Choosing moments to bound the energy of a C₁₂H₁₂ dication with one pentagon in the Hubbard model

The neutral parent is C₁₂H₁₂, with the SMILES C=CC=CC=C1C(=C)C=CC1=C. Its 12 carbons, numbered in that order, have one π orbital each, and the 12 bonds are 1–2–…–8, 9–10–11–12, 6–11 and 7–9. The Hamiltonian is H = −t Σ hᵢⱼ + U Σ nᵢ↑nᵢ↓, where hᵢⱼ = Σσ (c†ᵢσ cⱼσ + h.c.) hops along a bond. Here t = 1 and U = 3, so energies are in units of t.

E₀ is the lowest energy of this finite lattice model with 10 π electrons. Which of nine families of constraints raise a lower bound on it most cheaply?

Bounds are rounded outwards (lower ones down, upper ones up), and in the table of candidates, shares between 1.5% and 2% are rounded down. Unless stated otherwise, gaps and percentages come from the printed numbers.

The Hückel levels are −2.324, −1.739, −1.247, −1.189, −0.679, −0.258, 0.315, 0.445, 1.044, 1.685, 1.802 and 2.145, so 10 free electrons close a shell below a gap of 0.421, at a total of −14.36. With the interaction, the best determinant found, with Sᶻ = 1, gives E₀ ≤ −8.346, and a Lanczos vector of spin 0 over 627,264 determinants gives E₀ ≤ −9.682. Their difference, 1.336, serves as the correlation energy.

A ground state makes the matrix ⟨A†B⟩ positive semidefinite for A, B in any list of operators, and has ⟨A†(Σnᵢ − 10)⟩ = 0, so the least ⟨H⟩ under these conditions is a lower bound. The first list has 1, cᵢσ, nᵢ, nᵢ↑nᵢ↓, cᵢ↑cᵢ↓, the spins Sᵢ and their adjoints. Averaging over spin rotations and the symmetry (7↔11, 8↔12, 9↔10) leaves 309 unknown moments, and the bound is −14.357, which up to rounding is no better than dropping the interaction. No state has the optimal moments found. They make atom 7 empty, single and double with probabilities p₀ = 0.009, p₁ = 0.991 and p₂ = 0.000, for which Cauchy–Schwarz limits √(⟨h₆₇⟩² + ⟨h₇₈⟩² + ⟨h₇₉⟩²) to √(8p₁)(√p₀ + √p₂) = 0.27, yet they have √(0.945² + 1.357² + 0.949²) = 1.91.

At atom 6 the equations of motion are
  [c₆↑, H] = −c₅↑ − c₇↑ − c₁₁↑ + 3n₆↓c₆↑,
  [n₆↓c₆↑, H] = 3n₆↓c₆↑ − (n₆↓c₅↑ − S⁻₆c₅↓ + c†₅↓c₆↑c₆↓) − (n₆↓c₇↑ − S⁻₆c₇↓ + c†₇↓c₆↑c₆↓) − (n₆↓c₁₁↑ − S⁻₆c₁₁↓ + c†₁₁↓c₆↑c₆↓).
They suggest some of these nine candidates, each taken together with adjoints, spin-rotated images and i ↔ j:
- Hubbard operators: nᵢ↓cᵢ↑ on the 12 atoms
- bond hops: c†ᵢσ cⱼσ′ on the 12 bonds
- spin-dressed electrons: Sᶻᵢcⱼ↑ + S⁻ᵢcⱼ↓ on the 12 bonds
- pair-dressed holes: c†ⱼ↓cᵢ↑cᵢ↓ on the 12 bonds
- assisted hops: Σσ (nᵢ,−σ − ½)c†ᵢσ cⱼσ on the 12 bonds
- distant pairs: cᵢσ cₖσ′ on the 15 pairs i, k two bonds apart
- two-site density matrices: ρ ⪰ 0 on the 12 bonds
- three-site density matrices: ρ ⪰ 0 on the 15 connected triples
- stationarity conditions: ⟨[H, A†B]⟩ = 0, true of any eigenstate, for A and B of the form cᵢ↑ or nᵢ↓cᵢ↑

Each round tries every candidate left. The table gives the share of the remaining gap that it closes, and in brackets the moments that it adds. Of those that close at least 2% and a third of the round's largest share, the best per added moment is kept. A row ends when its family is kept. We stop after six rounds. Figures for sets whose bounds aren't printed use unrounded values.

candidate | round 1 | round 2 | round 3 | round 4 | round 5 | round 6
Hubbard operators | 77% (123) | 67% (97)
bond hops | 67% (384) | 49% (367) | 6% (367) | 1% (338) | 1% (280) | 1% (280)
spin-dressed electrons | 0% (312) | 39% (286) | 51% (426)
pair-dressed holes | 46% (294) | 24% (277) | 13% (417) | 14% (654) | 17% (548) | 16% (548)
assisted hops | 39% (645) | 15% (619) | 1.6% (609) | <0.1% (609) | 1% (436) | 1.5% (436)
distant pairs | <0.1% (221) | 1% (221) | 0.2% (202) | 1% (202) | 0% (192) | 0% (192)
two-site density matrices | 40% (26)
three-site density matrices | 70% (709) | 49% (683) | 33% (654) | 23% (548)
stationarity conditions | 0% (159) | 1% (151) | 6% (113) | 2% (113) | 6% (92)

round | added | moments | largest block | seconds for the kept set | E₀ ≥ | gap/correlation energy
1 | two-site density matrices | 335 | 18 | 0.4 | −12.464 | 208%
2 | Hubbard operators | 432 | 18 | 0.5 | −10.597 | 68%
3 | spin-dressed electrons | 858 | 35 | 1.3 | −10.134 | 34%
4 | three-site density matrices | 1406 | 35 | 4.2 | −10.030 | 26%
5 | stationarity conditions | 1498 | 35 | 5.0 | −10.009 | 24%
6 | pair-dressed holes | 2046 | 52 | 13 | −9.958 | 21%

The spin-dressed electrons work together with the two-site density matrices: they raise the bound by under 0.001 in round 1, but by 1.090 in round 2. Once the Hubbard operators are in, the gain from bond hops falls from 1.368 to 0.057. Leaving one family out of the final set multiplies its gap by 1.00 (two-site density matrices), 1.77 (Hubbard operators), 1.69 (spin-dressed electrons), 1.35 (three-site density matrices), 1.05 (stationarity conditions) and 1.18 (pair-dressed holes).

Here are some uncertified moments of the optima found, beside the symmetry-averaged trial state's. Some spin correlations are left out.

moment | round 1 | round 2 | round 6 | trial state
⟨n₁⟩ | 0.744 | 0.863 | 0.847 | 0.799
⟨n₂⟩ | 0.873 | 0.845 | 0.873 | 0.857
⟨n₃⟩ | 0.864 | 0.783 | 0.770 | 0.746
⟨n₄⟩ | 0.878 | 0.805 | 0.822 | 0.821
⟨n₅⟩ | 0.879 | 0.801 | 0.809 | 0.806
⟨n₁↑n₁↓⟩ | 0.033 | 0.043 | 0.053 | 0.051
⟨n₂↑n₂↓⟩ | 0.074 | 0.095 | 0.102 | 0.102
⟨n₃↑n₃↓⟩ | 0.044 | 0.063 | 0.074 | 0.070
⟨n₄↑n₄↓⟩ | 0.048 | 0.059 | 0.083 | 0.088
⟨n₅↑n₅↓⟩ | 0.051 | 0.059 | 0.073 | 0.081
⟨h₁₂⟩ | 1.295 | 1.312 | 1.309 | 1.329
⟨h₂₃⟩ | 1.329 | 1.147 | 1.063 | 1.053
⟨h₃₄⟩ | 1.237 | 1.087 | 1.116 | 1.074
⟨h₄₅⟩ | 1.265 | 1.148 | 1.144 | 1.174
⟨h₅₆⟩ | 1.109 | 1.057 | 1.038 | 1.004
⟨S₁·S₂⟩ | – | – | −0.348 | −0.336
⟨S₂·S₃⟩ | – | – | −0.182 | −0.169
⟨S₃·S₄⟩ | – | – | −0.190 | −0.179
⟨S₄·S₅⟩ | – | – | −0.236 | −0.243

The mean occupations per one-electron orbital, each rounded on its own, are:

level | round 1 | round 2 | round 6 | trial state
−2.324 | 1.973 | 1.958 | 1.928 | 1.911
−1.739 | 1.975 | 1.924 | 1.899 | 1.891
−1.247 | 1.966 | 1.786 | 1.787 | 1.813
−1.189 | 1.975 | 1.780 | 1.833 | 1.850
−0.679 | 1.879 | 1.213 | 1.499 | 1.694
−0.258 | 0.047 | 0.714 | 0.447 | 0.207
0.315 | 0.110 | 0.251 | 0.172 | 0.133
0.445 | 0.002 | 0.262 | 0.157 | 0.190
1.044 | 0.004 | 0.030 | 0.082 | 0.096
1.685 | 0.025 | 0.038 | 0.075 | 0.071
1.802 | 0.032 | 0.035 | 0.074 | 0.088
2.145 | 0.013 | 0.011 | 0.048 | 0.056

With the multipliers checked in interval arithmetic, the families kept give −9.958 ≤ E₀ ≤ −9.682. For other values of U, here is the bracket with the first list and Hubbard operators, and the share of it that one more family closes.

U | 1 | 2 | 4 | 8 | 16
E₀ ≤ | −12.403 | −10.864 | −8.783 | −6.807 | −5.492
E₀ ≥ | −12.637 | −11.525 | −10.202 | −9.008 | −8.179
bond hops | 4% | 7% | 9% | 6% | 3%
spin-dressed electrons | 56% | 56% | 57% | 59% | 60%
pair-dressed holes | 12% | 10% | 9% | 6% | 3%
assisted hops | 0.5% | 5% | 15% | 35% | 58%
distant pairs | 0% | 0% | 0% | 0% | 0%
two-site density matrices | 7% | 10% | 20% | 40% | 60%
three-site density matrices | 33% | 39% | 47% | 60% | 73%
stationarity conditions | 1% | 1% | 2% | 2% | 1%